Beyond T2 with three-electron density matrices: the cyanide ion (CN⁻) at 1.7 Å, (10e, 8o)

The bond is stretched from 1.18 to 1.7 Å. H is the Coulomb Hamiltonian of 10 electrons in the 8 natural orbitals of a ¹A₁ CASSCF/cc-pVDZ solution, with 2 inner orbitals (2 a₁) kept full. This finite model is defined by its integrals in double precision, and its lower bounds say nothing about the continuum.

Orbitals (C2v labels; main atomic weights):
1 (a₁): mainly s (σ); N 2s 84%, C 2s 13%
2 (a₁): σ on C; C 2s 78%, N 2s 8%
3 (a₁): σ; N 2p 55%, C 2p 42%
4 (b₁), 5 (b₂): π; N 2p 60%, C 2p 39%
6 (b₁), 7 (b₂): π*; C 2p 59%, N 2p 40%
8 (a₁): σ*; C 2p 48%, N 2p 36%

The determinant Φ with occupations |22222000⟩ lies at −92.0199 hartree. E is H's lowest singlet eigenvalue, in millihartree (mEh) from there, and −E will be called the correlation energy. How much of the gap that the two-electron conditions leave do the four three-electron conditions close, and which of them matter?

Energy bounds are rounded outwards (lower ones down, upper ones up). The gaps and percentages that follow come from the printed numbers, except the last sentence's shares, which are rounded to add up to 100%.

⟨H⟩ is linear in the one- and two-electron density matrices (the moments), so its minimum under conditions that every state obeys is a lower bound, here certified in interval arithmetic. The minimizing moments are called the optimum. With annihilators a, occupations n = a†a and their total N, ⟨B†B⟩ ≥ 0 for any linear combination B of monomials aa (D), a†a† (Q) or a†a (G). For aaa (T1) or a†aa (T2), the three-electron terms cancel in ⟨B†B + BB†⟩ ≥ 0. The moments are spin-invariant, and obey the sum rules ⟨X(N − 10)⟩ = ⟨XS_z⟩ = 0 for X = 1 or a†a.

Full CI (328 ¹A₁ functions) gives a state Ψ with the leading weights |22222000⟩ 0.801, |22220020⟩ 0.042, |22202200⟩ 0.042, |22211110⟩ 0.039, |22112101⟩ 0.017, |22121011⟩ 0.017. Ψ proves E ≤ −228.654 and is numerically exact, so a lower bound's gap to that is its own slack. With two-electron moments alone:
conditions | E ≥ | gap | gap over −E | seconds
DQG | −247.70 | 19.046 | 8.3% | 0.3
DQG+T1 | −244.06 | 15.406 | 6.7% | 0.6
DQG+T1+T2 | −232.18 | 3.526 | 1.5% | 3.8

T1 and T2 each ask only that a sum of two squares be positive. With three-electron moments as further unknowns, each square can be held positive alone: ⟨B†B⟩ ≥ 0 for B of type aaa (D3) and a†a†a† (Q3), which add up to T1, and a†aa (E3) and a†a†a (F3), which add up to T2. The sum rules, now also with X = a†a†aa, tie the 120 electron triples to the 45 pairs. The unknowns grow from 352 to 4,488, and the new conditions are matrices of these sizes, by spatial symmetry.
operators | a₁ | a₂ | b₁ | b₂
D3, Q3, spin 1/2 | 52 | 32 | 42 | 42
D3, Q3, spin 3/2 | 12 | 16 | 14 | 14
E3, F3, spin 1/2 | 160 | 96 | 128 | 128
E3, F3, spin 3/2 | 64 | 48 | 56 | 56

Each line below adds some of them to DQG+T1+T2. An eigenvalue is the least value of a condition's mean square over B with coefficients of norm 1, and the last column has those below −10⁻⁵ of the conditions left out, at the optimum found. That optimum is uncertified. Its three-electron moments do not enter ⟨H⟩ and need not be unique, so one violated inequality can sometimes be mended at no cost, even where the whole condition cannot.
added | E ≥ | gap over −E | share of the DQG+T1+T2 gap closed | seconds | eigenvalues
D3 and Q3 | −232.18 | 1.5% | 0% | 108 | E3 −0.017, F3 −0.016
E3 | −230.360 | 0.75% | 52% | 84 | Q3 −0.0023, F3 −0.0037
F3 | −229.363 | 0.31% | 80% | 76 | D3 −0.00010, Q3 −0.00009, E3 −0.0011
E3 and F3 | −229.204 | 0.24% | 84% | 89 | Q3 −0.00008
all four | −229.193 | 0.24% | 85% | 92 | –

With D3 and Q3, the optimum violates E3, for example on orbitals 3 [σ], 5 [π], 6, 7 [π*] and 8 [σ*]. Take B₁ = a†₇↓a₆↑a₅↑, B₂ = a†₅↓a₇↑a₆↑ and B₃ = a†₆↓a₈↑a₃↑.
rounded mean of | Ψ | optimum
B₁†B₁ = n₅↑n₆↑(1−n₇↓) = n₅↑n₆↑ − n₅↑n₆↑n₇↓ | 0.0561 | 0.0605
B₂†B₂ = (1−n₅↓)n₆↑n₇↑ | 0.0099 | 0.0070
B₃†B₃ = n₃↑(1−n₆↓)n₈↑ | 0.0036 | 0.0036
B₁†B₂ = n₆↑a†₅↑a†₅↓a₇↓a₇↑ | −0.0223 | −0.0210
B₁†B₃ = a†₅↑a†₆↑a₇↓a†₆↓a₈↑a₃↑ = a†₅↑a†₆↑a†₆↓a₈↑a₇↓a₃↑ | 0.0003 | −0.0010
B₂†B₃ = a†₆↑a†₇↑a₅↓a†₆↓a₈↑a₃↑ = −a†₆↑a†₆↓a†₇↑a₈↑a₅↓a₃↑ | 0.0001 | −0.0017
For B = B₁ + 3B₂ + B₃, the last column gives ⟨B†B⟩ = 0.0605 + 9×0.0070 + 0.0036 − 6×0.0210 − 2×0.0010 − 6×0.0017 = −0.0111, against 0.0162 in Ψ. T2 lets this pass, because the optimum's ⟨BB†⟩ is about 6.2, which makes up for it. Imposing this 3×3 block alone gains next to nothing.

With E3, the optimum violates F3, for example on orbitals 1 [mainly s (σ)], 2 [σ on C] and 3 [σ]. Take B₁ = a†₁↑a†₂↑a₃↑ and B₂ = a†₁↑a†₃↓a₂↓.
rounded mean of | Ψ | optimum
B₁†B₁ = (1−n₁↑)(1−n₂↑)n₃↑ = n₃↑ − n₁↑n₃↑ − n₂↑n₃↑ + n₁↑n₂↑n₃↑ | 0.0001 | 0.0002
B₂†B₂ = (1−n₁↑)n₂↓(1−n₃↓) | 0.0001 | −0.0002
B₁†B₂ = (1−n₁↑)a†₃↑a†₃↓a₂↓a₂↑ | 0.0000 | 0.0005
The last column's −0.0002 for B₂ is already impossible, and the cross term makes it worse. For B = B₁ − B₂, ⟨B†B⟩ = 0.0002 − 0.0002 − 2×0.0005 = −0.0010, against 0.0002 in Ψ. T2 lets this pass, because the optimum's ⟨BB†⟩ is about 0.036, which makes up for it. Imposing this 2×2 block alone gives E ≥ −230.358, closing 0.1% of the gap of that rung.

The optima can be compared with Ψ. In this selection, n with no arrow counts both spins, and S is an orbital's spin.
rounded mean of | Ψ | all four | DQG+T1+T2 | DQG
n₁ | 1.995 | 1.995 | 1.995 | 1.990
n₂ | 1.984 | 1.984 | 1.984 | 1.974
n₃ | 1.927 | 1.926 | 1.924 | 1.914
n₄, n₅ | 1.825 | 1.824 | 1.818 | 1.810
n₆, n₇ | 0.183 | 0.184 | 0.190 | 0.208
n₈ | 0.078 | 0.079 | 0.081 | 0.086
a†₆↑a†₆↓a₄↓a₄↑ | −0.213 | −0.213 | −0.215 | −0.225
a†₈↑a†₈↓a₃↓a₃↑ | −0.113 | −0.115 | −0.118 | −0.138
a†₆↑a†₆↓a₂↓a₂↑ | −0.051 | −0.051 | −0.052 | −0.065
S₄·S₅ | −0.027 | −0.027 | −0.030 | −0.039
S₄·S₆ | −0.024 | −0.024 | −0.022 | −0.025

So −229.193 ≤ E ≤ −228.654. The three-electron conditions divide the gap by about 3.526/0.539 = 6.5, for 24 times the run time. What is left is the sum of the certificate's squares in Ψ. In the one found, before rounding, F3 holds 80%, E3 holds 16% and Q3 holds 4%.